The best shape of cluster for the Hubbard model on the square lattice of columnar dimers at n = 1

Spin-½ electrons move on an infinite two-dimensional lattice with sites A and B in each cell. Each cell's bonds, with the far end's cell offset in brackets, are of three types:
  α (dimers): A–B, with t = 1
  β (between dimers): B–A(1,0), with t = 0.3
  γ (between dimers): A–A(0,1), B–B(0,1), with t = 0.3
Each site has four bonds.

  H = −Σ_bonds t T_ij + Σ_sites (U/2) q_i²,

with T_ij = Σ_σ (c†_iσ c_jσ + h.c.) and q_i = n_i − 1. Here U = 6. There is n = 1 electron per site, and e is the ground-state energy per site.

Which of these clusters of five sites gives the highest lower bound on e? Sites are named by position, so B10 is site B of cell (1,0).
  (a) B00 B01 A10 B10 A20
  (b) A00 B00 A01 A02 A10
  (c) B01 A10 A11 B11 A21
  (d) A00 A01 B01 B02 A12
  (e) A00 B00 B01 B02 A10
  (f) B00 A01 B01 B02 A11
  (g) A00 B00 B01 A11 B11
  (h) A00 B00 B01 A10 B10
  (i) A00 B00 A01 B01 A10

Bounds are rounded outwards (lower ones down, upper ones up). Gaps come from the printed numbers.

Averaging a ground state over the lattice's symmetries keeps its energy and gives equivalent terms equal means. All sites are equivalent. So if a cluster operator h has the same total coefficient, for each type of term, as one cell of H, then 2e = ⟨h⟩, which is at least the lowest level λ of h over all sectors of particle number and Sᶻ. Particle–hole symmetry makes a chemical potential unnecessary. A cluster's means refer to the lowest state of h, or to a mixture if there are several. A cell has one α bond, one β bond and two γ bonds, so with the sites numbered as listed, equal weights are:
cluster | bonds | shape | weight of a bond (α, β, γ) | of a site
(a) | α 34, β 13 45, γ 12 | path | 1, 1/2, 2 | 2/5
(b) | α 12, β 25, γ 13 34 | path | 1, 1, 1 | 2/5
(c) | α 34, β 13 45, γ 23 | tree | 1, 1/2, 2 | 2/5
(d) | α 23, β 45, γ 12 34 | path | 1, 1, 1 | 2/5
(e) | α 12, β 25, γ 23 34 | tree | 1, 1, 1 | 2/5
(f) | α 23, β 35, γ 13 34 | star | 1, 1, 1 | 2/5
(g) | α 12 45, β 34, γ 23 | path | 1/2, 1, 2 | 2/5
(h) | α 12 45, β 24, γ 23 | tree | 1/2, 1, 2 | 2/5
(i) | α 12 34, β 25, γ 13 24 | 4-ring, one dangling site | 1/2, 1, 1 | 2/5

Upper bounds come from trial states. Uncorrelated sites, filled at random so as to minimize just the on-site terms, have energy 0. A Hartree–Fock state in a doubled cell (local spins up to 0.47, hardly any net spin) gives e ≤ −0.2072. Separate strips holding 5/6 of the bonds, in matrix-product states of bond dimension 120, give e ≤ −0.3168. A gap is the distance from a lower bound to −0.3168, relative to the energy 0.3168 gained over the uncorrelated sites.

N lists the particle numbers in one optimal mixture, with uncertified probabilities.
cluster | equal weights | optimized weights | gap | N | seconds
(a) | −0.8234 | −0.7018 | 122% | 4 (0.08), 5 (0.84), 6 (0.08) | 0.1
(b) | −0.6733 | −0.4345 | 37% | 4 (0.017), 5 (0.966), 6 (0.017) | 0.2
(c) | −0.6607 | −0.3926 | 24% | 4 (0.016), 5 (0.967), 6 (0.017) | 0.2
(d) | −0.6733 | −0.5202 | 64% | 4 (0.06), 5 (0.88), 6 (0.06) | 0.2
(e) | −0.6730 | −0.3940 | 24% | 5 (0.99), others (0.01) | 0.3
(f) | −0.6221 | −0.3523 | 11% | 3 (0.016), 4 (0.087), 5 (0.794), 6 (0.087), 7 (0.016) | 0.1
(g) | −0.5271 | −0.4569 | 44% | 5 | 0.1
(h) | −0.5255 | −0.3938 | 24% | 5 | 0.2
(i) | −0.4104 | −0.3478 | 9.8% | 4 (0.035), 5 (0.931), 6 (0.034) | 0.1

Cluster (i) is best either way. Here a cluster with more bonds always gives the better optimized bound. Reweighting helps (e) most, by 0.2790.

The weights of (a) round to
  h = −T_34 − 0.2 T_13 − 0.1 T_45 − 0.6 T_12 + 2.2 q_1² + 0.05 q_2² + 2.04 q_3² + 1.71 q_4².
With 0, 1, 2, … electrons the lowest levels are about 6.00, 3.07, 0.69, −0.99, −1.404, −1.404, −1.404, −0.99, 0.69, 3.07, 6.00. The proved minimum gives e ≥ −1.4036/2 = −0.7018.

The weights of (f) round to
  h = −T_23 − 0.3 T_35 − 0.6(T_13 + T_34)/2 + 1.31 q_2² + 4.69 q_3².
The levels are about 6.00, 0.99, −0.687, −0.704, −0.704, −0.704, −0.704, −0.704, −0.687, 0.99, 6.00. The proved minimum gives e ≥ −0.7045/2 ≥ −0.3523.

For (i), h is the sum over rows of the coefficient times the average of the operators.
operators | equal share | mean at equal shares (uncertified) | optimized coefficient, rounded
T_ij on α bonds, total −1:
  T_12 | 1/2 | 1.13 | −0.84
  T_34 | 1/2 | 1.19 | −0.16
T_ij on γ bonds, total −0.6:
  T_13 | 1/2 | 0.22 | −0.25
  T_24 | 1/2 | 0.21 | −0.35
q_i², total 6:
  q_1² | 1/5 | 0.11 | 1.49
  q_2² | 1/5 | 0.13 | 3.71
  q_3² | 1/5 | 0.12 | 0.53
  q_4² | 1/5 | 0.12 | 0.28
  q_5² | 1/5 | 0.03 | −0.01
The terms that leave no choice add −0.3 T_25.
The levels are about 6.00, 1.96, 0.17, −0.39, −0.698, −0.695, −0.698, −0.39, 0.17, 1.96, 6.00. The proved minimum gives e ≥ −0.6979/2 ≥ −0.3490. A separate certificate, not shown, has less rounded coefficients, and its own minimum over all particle numbers gives −0.3478. Equal weights let ⟨q_2²⟩ exceed ⟨q_5²⟩ by 0.10, and the optimum brings both to about 0.09.

The gap 0.0310 of (i) splits among the terms of H by the difference of their uncertified means:
term | coefficient per site | mean in the bound | in the best trial state | part of the gap
T_ij on α bonds | −0.5 | 1.0199 | 1.0948 | −0.0375
T_ij on β bonds | −0.15 | 0.3102 | 0.1068 | 0.0305
T_ij on γ bonds | −0.3 | 0.2444 | 0.0447 | 0.0599
q_i² | 3 | 0.0940 | 0.0867 | −0.0219

Two shapes can share H, each adding its own λ. Pairing (i) with (a), (b), (c), (d), (e), (f), (g) or (h) gains nothing at this precision.

Result: −0.3478 ≤ e ≤ −0.3168, a gap of 9.8%. The lower bound comes from the separate certificate for cluster (i). The best mean-field energy found, −0.2072, is too high by 0.1096 to 0.1406.

With U set to zero, the optimized bounds become (a) −1.6175, (b) −1.3097, (c) −1.2042, (d) −1.3849, (e) −1.2042, (f) −1.1270, (g) −1.3131, (h) −1.2042 and (i) −1.0916, so the lead is unchanged.